Two electrons in a plane and a fixed charge of 1.2, antisymmetric: a lower bound from the local energy, built term by term

Electrons 1 and 2 move in the xy plane around a fixed nucleus of charge 1.2. Their distances from it are a and b, and from each other u, and ∇ acts on the coordinates of both. E is the lowest level with orbital angular momentum 0 whose spatial wave function is antisymmetric in 1 and 2 and even under y → −y. In atomic units
  H = −∇²/2 + V, with V = −6/(5a) − 6/(5b) + 1/u.
A large variational calculation gives E ≈ −2.8975 (computed), and the continuum for this symmetry starts at −2.88. The task is to prove a lower bound without a basis set.

Use Hylleraas's coordinates s = a + b, t = a − b and u. Let p = ab, and let c = (a² + b² − u²)/(2ab) be the cosine of the angle at the nucleus. So V = 1/u − 6s/(5p), and the configurations are |t| ≤ u ≤ s. The lowest state is unique and has no nodes beyond those that its symmetry forces, so it is χ times a function of s, t and u that is even in t, where χ = st. As ∇²χ = 0, ∇²(χf) = χΔf, where Δf = ∇²f + 2∇χ·∇f/χ. Then
  |∇s|² = 2, |∇t|² = 2, |∇u|² = 2, ∇s·∇t = 0, ∇s·∇u = s(1 − c)/u, ∇t·∇u = t(1 + c)/u, Δs = 4/s + s/p, Δt = 4/t − t/p, Δu = 6/u.

The local energy of φ = χ exp(−S) is
  W = Hφ/φ = V + ΔS/2 − |∇S|²/2.
For any state ψ of this form, integration by parts gives ⟨ψ|H − W|ψ⟩ = ∫|∇ψ − ψ∇φ/φ|²/2 ≥ 0, so E ≥ inf W (Barta's inequality). Here S must be finite inside the region. It may have cusps, but no kink across a surface, which would add a delta function to W. W is concave in the coefficients of S, so optimizing them is a convex problem with one constraint for each configuration, and only a few constraints are active. Adding a multiple of f to S changes W at the rate Δf/2 − ∇S·∇f. It can raise the best bound by at most its coefficient times the sum of these rates, weighted by the active constraints' Lagrange multipliers. Limits are for ε → 0⁺. Where W diverges, the constraint is that its leading coefficient is not negative, and the rates are those of that coefficient. The rates use the printed coefficients. Multipliers and optimized values are only computed. The multipliers add up to 1, apart from those where W diverges, and negligible ones are left out. “Proved” means that W ≥ the bound, with its denominators cleared, was verified rigorously for all configurations by Bernstein subdivision. Proved bounds are rounded down, and the gaps and their percentages come from the bounds and E as printed.

Start with S = αs + βu, for which
  W = 2α/s + (3β + 1)/u − α² − β² − αβs(1 − c)/u + (5α − 12)s/(10p).
With β = 0 and α = 2.4, E ≥ −5.8 is proved, which leaves a gap of 2.9 to the computed E.
At the optimum, the active constraints are:
  (1) s = 2/ε, t = 1/ε, u = 1/ε (both far away, in line on the same side of the nucleus): W → −α² − β², multiplier 1
  (2) s = 2 + ε, t = 2, u = 2 (electron 2 at the nucleus, in line on the same side of the nucleus): εW → α − 2.4, multiplier 4.8

Each new term comes from a scan of simple ones, with constants sized from the variational wave function. Every candidate in turn is added, with all the coefficients roughly optimized, and one is picked by how much of the gap it closes, with a penalty for a long Δf. The other candidates shown are sampled afterwards, favouring those that gain, but leaving out any that beat it or nearly tie. Pairs of the candidates shown are tried too, though some may be skipped. A pair is kept only if it looks clearly better than those tried that include the term picked and have no tiny coefficient. The search also tries dropping a term that it added earlier, or changing any constant in it. These tries are reported only when they are adopted.

Round 1. About 90 candidates are tried for a term γf, including these:
  f = st²/(s² + t²), Δf = 4(3s² − t²)(s² + st − t²)(s² − st − t²)/(s(s² + t²)²(s² − t²)).
  f = t²/s, Δf = 12/s − 3t²/(sp).
  f = t²/(3 + u), Δf = 12/(3 + u) − 2t²/(p(3 + u)) − 2t²(5 + 2c)/(u(3 + u)²) + 4t²/(3 + u)³.
  f = su²/(50 + s² + t²).
With all the coefficients optimized again:
  f | rates at (1), (2) | weighted sum | best γ | bound
  st²/(s² + t²) | 0.58, −0.5 | −1.8 | −0.72 | −4.75
  t²/s | 1.2, −3 | −13 | −0.32 | −3.50
  t²/(3 + u) | 0, −0.8 | −3.8 | no gain (meaning under about 1% of what is left to gain)
  su²/(50 + s² + t²) | 0.58, 0.069 | 0.91 | no gain
Keep t²/s, so that S = αs + βu + γt²/s.
With γ = −0.322, β = 0 and α = 1.44, E ≥ −3.52 is proved, which leaves a gap of 0.62.
At the optimum, the active constraints are:
  (1) s = 1/ε + 2, t = 1/ε, u = 1/ε (electron 1 far away, in line on the same side of the nucleus): W → −α² + 2αγ − β² − 4βγ − 5γ² + α/2 − 3γ/2 − 6/5, multiplier 0.58
  (2) s = 1/ε + 2, t = 1/ε, u = 1/ε + 2 (electron 1 far away, in line on opposite sides of the nucleus): W → −α² − 2αβ + 2αγ − β² + 2βγ − 5γ² + α/2 − 3γ/2 − 6/5, multiplier 0.42
  (3) s = 2 + ε, t = 2, u = 2 (electron 2 at the nucleus, in line on the same side of the nucleus): εW → α − 3γ − 2.4, multiplier 2
  (4) s = ε, t = 0, u = ε (both at the nucleus, in line on opposite sides of the nucleus): εW → 4α + 3β + 6γ − 3.8, multiplier 0.25
Constraint (1) lies on s = 1/ε + ℓ, t = 1/ε, u = 1/ε for some ℓ, where
  W → (5α − 15γ − 12)/(5ℓ) − (α − γ)² − (β + 2γ)².

Round 2. About 90 candidates are tried for a term δf, including these:
  f = u/(10 + s)², Δf = 6/(u(10 + s)²) − 4s(1 − c)/(u(10 + s)³) − 8u/(s(10 + s)³) − 2su/(p(10 + s)³) + 12u/(10 + s)⁴.
  f = ln(100 + s²), Δf = 12/(100 + s²) + 2s²/(p(100 + s²)) − 8s²/(100 + s²)².
  f = t²u/s², Δf = 2t²(3 + 4c)/(s²u) + 12u/s² + 4t²u/s⁴ − 4t²u/(s²p).
  f = u²/(3 + u), Δf = 16/(3 + u) − 14u/(3 + u)² + 4u²/(3 + u)³.
  f = s²/(3 + s), Δf = 12/(3 + s) + 2s²/(p(3 + s)) − 12s/(3 + s)² − s³/(p(3 + s)²) + 4s²/(3 + s)³.
With all the coefficients optimized again:
  f | rates at (1), (2), (3), (4) | weighted sum | best δ | bound
  u/(10 + s)² | 0, 0, −0.0023, 0.03 | 0.0029 | no gain
  ln(100 + s²) | 0, 0, 0.038, 0 | 0.076 | no gain
  t²u/s² | 8.9, 4.1, −4, 6 | 0.38 | 0.13 | −3.47
  u²/(3 + u) | 1.3, −3.5, 0, 0 | −0.72 | −0.12 | −3.45
  s²/(3 + s) | −3.0, −3.0, 0.64, 0 | −1.7 | −0.55 | −3.22
Keep s²/(3 + s), so that S = αs + βu + γt²/s + δs²/(3 + s).
With δ = −0.6, γ = −0.4, β = −0.003 and α = 1.8, E ≥ −3.23 is proved, which leaves a gap of 0.33.
At the optimum, the active constraints are:
  (1) s = 3.19, t = 2.83, u = 3.19 (in line on opposite sides of the nucleus): multiplier 0.478
  (2) s = 5.05, t = 4.72, u = 4.72 (in line on the same side of the nucleus): multiplier 0.44
  (3) s = 1/ε² + 1/ε, t = 1/ε², u = 1/ε² (both far away, in line on the same side of the nucleus): W → −α² + 2αγ − 2αδ − β² − 4βγ − 5γ² + 2γδ − δ², multiplier 0.08
  (4) s = 1/ε + 2, t = 1/ε, u = 1/ε (electron 1 far away, in line on the same side of the nucleus): W → −α² + 2αγ − 2αδ − β² − 4βγ − 5γ² + 2γδ − δ² + α/2 − 3γ/2 + δ/2 − 6/5, multiplier 0.002
Constraint (1) lies on s = u, where
  W = (2α + 3β + 6γ + 1)/u − 4γ²t²/u² + 6δ/(3 + u) + 4δu²/((3 + u)(u² − t²)) − 6δu/(3 + u)² − 2δu³/((3 + u)²(u² − t²)) + 2δu²/(3 + u)³ − 6γt²/(u(u² − t²)) + 2(5α − 12)u/(5(u² − t²)) − (α + β − γt²/u² + 2δu/(3 + u) − δu²/(3 + u)²)².

Round 3. About 90 candidates are tried for a term ηf, including these:
  f = u/(3 + s)², Δf = 6/(u(3 + s)²) − 4s(1 − c)/(u(3 + s)³) − 8u/(s(3 + s)³) − 2su/(p(3 + s)³) + 12u/(3 + s)⁴.
  f = t²u/s².
  f = t²/(10 + u)², Δf = 12/(10 + u)² − 2t²/(p(10 + u)²) − 4t²(5 + 2c)/(u(10 + u)³) + 12t²/(10 + u)⁴.
  f = su²/(50 + s² + t²).
  f = u²/(3 + u).
With all the coefficients optimized again:
  f | rates at (1), (2), (3), (4) | weighted sum | best η | bound
  u/(3 + s)² | −0.073, 0.035, 0, 0 | −0.019 | −0.28 | −3.22
  t²u/s² | −2.0, 1.8, 11, 9.2 | 0.73 | 0.17 | −3.14
  t²/(10 + u)² | 0.014, −0.073, 0, 0 | −0.025 | −0.70 | −3.21
  su²/(50 + s² + t²) | −0.48, 1.1, 0.80, 1.1 | 0.32 | no gain
  u²/(3 + u) | −1.73, 1.85, 1.61, 1.61 | 0.12 | 0.041 | −3.21
Keep t²u/s², so that S = αs + βu + γt²/s + δs²/(3 + s) + ηt²u/s².
With η = 0.17, δ = −0.6, γ = −0.6, β = −0.179 and α = 1.885, E ≥ −3.15 is proved, which leaves a gap of 0.25.
At the optimum, the active constraints are:
  (1) s = 3.19, t = 2.84, u = 3.19 (in line on opposite sides of the nucleus): multiplier 0.5
  (2) s = 1/ε² + 1/ε, t = 1/ε², u = 1/ε² (both far away, in line on the same side of the nucleus): W → −α² + 2αγ − 2αδ + 4αη − β² − 4βγ − 6βη − 5γ² + 2γδ − 16γη − δ² + 4δη − 13η², multiplier 0.39
  (3) s = 2.2, t = 1.5, u = 1.5 (in line on the same side of the nucleus): multiplier 0.1
  (4) s = 0.7, t = 0, u = 0.4 (70° apart as seen from the nucleus): multiplier 0.01
  (5) s = 1/ε + ε, t = 1/ε, u = 1/ε (electron 2 at the nucleus, electron 1 far away, in line on the same side of the nucleus): εW → α − 3γ + δ − 4η − 2.4, multiplier 1
Constraint (4) lies on t = 0, where
  W = −β²(s² − u²)/s² + 2(10α + 15γ − 12)/(5s) + 6ηu/s² + (3β + 1)/u + 10δ/(3 + s) − 8δs/(3 + s)² + 2δs²/(3 + s)³ − (α + βu/s + 2δs/(3 + s) − δs²/(3 + s)²)².

Round 4. About 90 candidates are tried for a term ζf, including these:
  f = st²/(50 + s² + t²), Δf = 12s/(50 + s² + t²) + 4t²/(s(50 + s² + t²)) − st²/(p(50 + s² + t²)) − 48st²/(50 + s² + t²)² − 2s³t²/(p(50 + s² + t²)²) + 2st⁴/(p(50 + s² + t²)²) + 16s³t²/(50 + s² + t²)³ + 16st⁴/(50 + s² + t²)³.
  f = u³/(3 + s)², Δf = 30u/(3 + s)² − 12su(1 − c)/(3 + s)³ − 8u³/(s(3 + s)³) − 2su³/(p(3 + s)³) + 12u³/(3 + s)⁴.
  f = t⁴/(3 + s)⁴, Δf = 40t²/(3 + s)⁴ − 4t⁴/(p(3 + s)⁴) − 16t⁴/(s(3 + s)⁵) − 4st⁴/(p(3 + s)⁵) + 40t⁴/(3 + s)⁶.
  f = t²/(3 + u)², Δf = 12/(3 + u)² − 2t²/(p(3 + u)²) − 4t²(5 + 2c)/(u(3 + u)³) + 12t²/(3 + u)⁴.
  f = u³/(10 + s)², Δf = 30u/(10 + s)² − 12su(1 − c)/(10 + s)³ − 8u³/(s(10 + s)³) − 2su³/(p(10 + s)³) + 12u³/(10 + s)⁴.
  f = t²/(30 + s²), Δf = 12/(30 + s²) − 2t²/(p(30 + s²)) − 12t²/(30 + s²)² − 2s²t²/(p(30 + s²)²) + 16s²t²/(30 + s²)³.
With all the coefficients optimized again:
  f | rates at (1), (2), (3), (4), (5) | weighted sum | best ζ | bound
  st²/(50 + s² + t²) | −0.050, 0.87, 0.22, 0.083, −0.5 | −0.16 | −0.60 | −3.094
  u³/(3 + s)² | −1.8, 11, 1.3, 0.36, −2 | 1.5 | 0.0086 | −3.125
  t⁴/(3 + s)⁴ | 0.047, 0, 0.077, 0, 0 | 0.031 | no gain
  t²/(3 + u)² | 0.17, 0, 0.077, 0.52, 0 | 0.098 | 0.24 | −3.125
  u³/(10 + s)² | −0.34, 11, 0.22, 0.045, −2 | 2.1 | 0.0062 | −3.124
  t²/(30 + s²) | −0.030, 0, 0.21, 0.20, 0 | 0.008 | no gain
Keep st²/(50 + s² + t²), so that S = αs + βu + γt²/s + δs²/(3 + s) + ηt²u/s² + ζst²/(50 + s² + t²).
With ζ = −0.6, η = 0.1, δ = −1.2, γ = −0.41, β = −0.12 and α = 2.47, E ≥ −3.099 is proved, which leaves a gap of 0.20.
At the optimum, the active constraints are:
  (1) s = 3.44, t = 3.15, u = 3.44 (in line on opposite sides of the nucleus): multiplier 0.5
  (2) s = 3.27, t = 2.72, u = 2.72 (in line on the same side of the nucleus): multiplier 0.31
  (3) s = 1.1/ε, t = 1/ε, u = 1/ε (both far away, in line on the same side of the nucleus): multiplier 0.19
  (4) s = 1/ε + ε, t = 1/ε, u = 1/ε (electron 2 at the nucleus, electron 1 far away, in line on the same side of the nucleus): εW → α − 3γ + δ − ζ/2 − 4η − 12/5, multiplier 0.29

Round 5. About 80 candidates are tried for a term κf, including these:
  f = t²/u, Δf = −2t²(3 + 2c)/u³ + 12/u − 2t²/(up).
  f = st²/(s² + t²).
  f = ln(10 + u), Δf = 6/(u(10 + u)) − 2/(10 + u)².
  f = a²/(20 + a) + b²/(20 + b).
  f = s², Δf = 12 + 2s²/p. It makes ε²W → −4κ² at s = 1/ε + 2, t = 0, u = 2, so κ = 0.
  f = t²/(10 + s), Δf = 12/(10 + s) − 2t²/(p(10 + s)) − 4t²/(s(10 + s)²) − st²/(p(10 + s)²) + 4t²/(10 + s)³.
  f = u³/(10 + s)².
With all the coefficients optimized again:
  f | rates at (1), (2), (3), (4) | weighted sum | best κ | bound
  t²/u | 0.82, −1.5, 1.9, −2 | −0.27 | −0.074 | −3.078
  st²/(s² + t²) | −0.96, 0.15, 1.2, −0.5 | −0.35 | −0.18 | −3.034
  ln(10 + u) | −0.18, 0.20, 0, 0 | −0.028 | −0.46 | −3.086
  a²/(20 + a) + b²/(20 + b) | 0.062, 0.041, −3.0, 0 | −0.53 | −1.0 | −3.069
  t²/(10 + s) | −0.46, 0.41, 5.9, −3 | 0.15 | no gain
  u³/(10 + s)² | −0.43, 0.43, 9.1, −2 | 1.1 | 0.015 | −3.085
Keep st²/(s² + t²), so that S = αs + βu + γt²/s + δs²/(3 + s) + ηt²u/s² + ζst²/(50 + s² + t²) + κst²/(s² + t²).
With κ = −0.18, ζ = −0.6, η = 0.06, δ = −1.14, γ = −0.35, β = −0.078 and α = 2.34, E ≥ −3.037 is proved, which leaves a gap of 0.14.

In all, S = 2.34s − 0.078u − 0.35t²/s − 1.14s²/(3 + s) + 0.06t²u/s² − 0.6st²/(50 + s² + t²) − 0.18st²/(s² + t²)
gives E ≥ −3.037. The gap is 4.8% of the first one, and 800% of the binding energy. Optimized, all the terms give −3.034, and leaving out one that was added earlier would give:
  without t²/s: −3.34
  without s²/(3 + s): −3.45
  without t²u/s²: −3.052
  without st²/(50 + s² + t²): −3.13